A lower bound worked in full for HNF with N–F at 2.3 Å, (3e, 3o)

The model geometry is Cs, with these bond lengths in Å: N–F 1.34; N–H 1.04. Angle: H–N–F 101°. From there N–F is set to 2.3 Å, the pieces moving rigidly. H is the Coulomb Hamiltonian of 3 electrons in the 3 natural orbitals of a ²A″ CASSCF/def2-SVP solution, with 7 inner orbitals (6 a′, 1 a″) kept full.

Orbitals (Cs labels; main atomic weights):
1 (a′): σ(N–F); F 2p 54%, N 2p 45%
2 (a″): N 2pπ
3 (a′): σ*(N–F); N 2p 54%, F 2p 45%

With E_pq = Σ_σ a†_pσ a_qσ, and leaving out the constant energy of the nuclei and inner orbitals, H = Σ h_pq E_pq + ½ Σ (pq|rs)(E_pq E_rs − δ_qr E_ps). The integrals below, rounded to whole millihartrees (mEh), define this finite model, whose lower bounds say nothing about the continuum. Those not related to them by permutation symmetry are zero.
h₁₁ = −1373, h₂₂ = −1358, h₃₃ = −1296, h₁₃ = −42
(11|11) = 528, (22|22) = 696, (33|33) = 553, (11|22) = 407, (11|33) = 535, (22|33) = 449
(12|12) = 16, (13|13) = 285, (23|23) = 20
(11|13) = −82, (12|23) = 17, (13|22) = 196, (13|33) = −50

Enclose its lowest doublet energy E by a trial state and a certificate short enough to check.

Energy bounds are rounded outwards (lower ones down, upper ones up), and floors on eigenvalues and the certificate's constant are rounded down. Gaps come from the printed energies.

The determinant Φ with occupations |210⟩ has E₀ = 2h₁₁ + h₂₂ + (11|11) + 2(11|22) − (12|12) = −2778. These orthogonal functions have its spin:
E₃₁²Φ/2, with coupling to Φ (13|13) = 285, lies −2h₁₁ + 2h₃₃ − (11|11) + (33|33) − 2(11|22) + 2(22|33) + (12|12) − (23|23) = 259 above it
E₃₂E₂₁Φ, with squared norm 2 and coupling to Φ h₁₃ + (11|13) + (12|23) + (13|22) = 89
On Φ and these, H − E₀ has the lower triangle [0; 285, 259; 89, 70, 23]. The coefficients 1, −0.62, −0.11 give E ≤ −2778 − 263.5941/1.4086 ≤ −2965.13. Full CI, which is numerically exact, gives E ≤ −2973.328, so the correlation energy E₀ − E is 195.328 mEh.

On 3 electrons, H is a sum over pairs of K = (h + h′)/2 + v, where h and h′ act on the pair's two electrons and v is their repulsion. A doublet has on average 1.5 singlet and 1.5 triplet pairs. Each costs at least K's lowest eigenvalue for its spin (the D condition). The normalized pair 11 has 2×(−1373)/2 + 528 = −845.0, and 12 has (−1373 − 1358)/2 + 407 ± 16. Here are K's blocks, as rounded lower triangles, each with a floor on its eigenvalues that was proved by exact elimination.
Singlet 11, 13, 22, 33: [−845.0; −145.7, −514.5; 16.0, 24.0, −662.0; 285.0, −100.4, 20.0, −743.0] ≥ −1087.9
Singlet 12, 23: [−942.5; 192.0, −858.0] ≥ −1096.9
Triplet 12, 23: [−974.5; −158.0, −898.0] ≥ −1098.9
Triplet 13: −1084.5
So E ≥ −1.5×1096.9 − 1.5×1098.9 = −3293.7, a gap of 164% of the correlation energy.

Holes give the Q condition. The full shell has the Fock elements F₁₁ = −1373 + 528 + 2×407 − 16 + 2×535 − 285 = 738, F₂₂ = −1358 + 696 + 2×407 − 16 + 2×449 − 20 = 1014, F₃₃ = −1296 + 553 + 2×535 − 285 + 2×449 − 20 = 920 and F₁₃ = 201, and the energy tr(h + F) = −1355. Its 3 holes have −F for h and the same repulsion, and form 1.5 singlet and 1.5 triplet pairs.
Singlet 11, 13, 22, 33: [−210.0; −258.1, −9.0; 16.0, 24.0, −318.0; 285.0, −212.8, 20.0, −367.0] ≥ −584.8
Singlet 12, 23: [−453.0; 112.5, −498.0] ≥ −590.3
Triplet 12, 23: [−485.0; −78.5, −538.0] ≥ −594.4
Triplet 13: −579.0
So E ≥ −1355 − 1.5×590.3 − 1.5×594.4 ≥ −3132.1, a gap of 81%.

Subtracting squares first does better. Let γ_pq = ⟨E_pq⟩ and Γ_pq,rs = Σ_στ ⟨a†_pσ a†_qτ a_sτ a_rσ⟩ = Γ_qp,sr = Γ_rs,pq in a real state, so that ⟨H⟩ = Σ h_pq γ_pq + ½ Σ (pr|qs) Γ_pq,rs. ‖B‖² is ⟨B†B⟩ summed over any spin components, and P†_pq = a†_p↑a†_q↓ + a†_q↑a†_p↓ (one term if p = q).
s₁ = ‖P†₁₁ − 0.76P†₁₃ + 0.64P†₃₃‖² = 2.5648 − 1.5776γ₁₁ − 0.9872γ₃₃ + 2.4928γ₁₃ + 0.5Γ₁₁,₁₁ + 0.5776Γ₁₃,₁₃ + 0.5776Γ₁₃,₃₁ + 0.2048Γ₃₃,₃₃ − 1.52Γ₁₁,₁₃ + 0.64Γ₁₁,₃₃ − 0.9728Γ₁₃,₃₃
s₂ = ‖P†₁₃ + 0.54P†₁₁ + 0.35P†₃₃‖² = 2.4141 − 1.2916γ₁₁ − 1.1225γ₃₃ − 1.78γ₁₃ + 0.1458Γ₁₁,₁₁ + Γ₁₃,₁₃ + Γ₁₃,₃₁ + 0.06125Γ₃₃,₃₃ + 1.08Γ₁₁,₁₃ + 0.189Γ₁₁,₃₃ + 0.7Γ₁₃,₃₃

In ⟨H⟩ − 260.2s₁ − 9.2s₂, these coefficients change:
constant: −2.5648×260.2 − 2.4141×9.2 ≥ −689.58
γ₁₁: −1373 + 1.5776×260.2 + 1.2916×9.2 ≈ −950.63
γ₃₃: −1296 + 0.9872×260.2 + 1.1225×9.2 ≈ −1028.8
γ₁₃: −84 − 2.4928×260.2 + 1.78×9.2 ≈ −716.25
Γ₁₁,₁₁: 264 − 0.5×260.2 − 0.1458×9.2 ≈ 132.56
Γ₁₃,₁₃: 535 − 0.5776×260.2 − 9.2 ≈ 375.51
Γ₁₃,₃₁: 285 − 0.5776×260.2 − 9.2 ≈ 125.51
Γ₃₃,₃₃: 276.5 − 0.2048×260.2 − 0.06125×9.2 ≈ 222.65
Γ₁₁,₁₃: −164 + 1.52×260.2 − 1.08×9.2 ≈ 221.57
Γ₁₁,₃₃: 285 − 0.64×260.2 − 0.189×9.2 ≈ 116.73
Γ₁₃,₃₃: −100 + 0.9728×260.2 − 0.7×9.2 ≈ 146.68
Sharing each, unrounded, among its equal moments gives new integrals, and a new K.
Singlet 11, 13, 22, 33: [−685.51; −96.56, −488.70; 16.00, 24.04, −662.00; 116.73, −149.51, 20.00, −583.51] ≥ −761.96
Singlet 12, 23: [−731.31; 33.94, −724.40] ≥ −761.98
Triplet 12, 23: [−763.31; 0.06, −764.40] ≥ −764.41
Triplet 13: at least −739.72
So E ≥ −689.58 − 1.5×761.98 − 1.5×764.41 ≥ −2979.17, a gap of 3.0%, and with the short trial state −2979.17 ≤ E ≤ −2965.13.

What each square buys, with the weights optimized afresh each time:
square | E ≥ with those up to it | E ≥ with all but it
s₁ | −2982.8 | −3294
s₂ | −2979.2 | −2982.8

A semidefinite program over all squares of aa, a†a† and a†a (DQG) certifies −2976.84 (a gap of 1.8%, in 0.01 s). Adding T1 and T2′, the sums of two squares of cubic operators whose three-electron terms cancel, gives −2973.329 (exact but for rounding).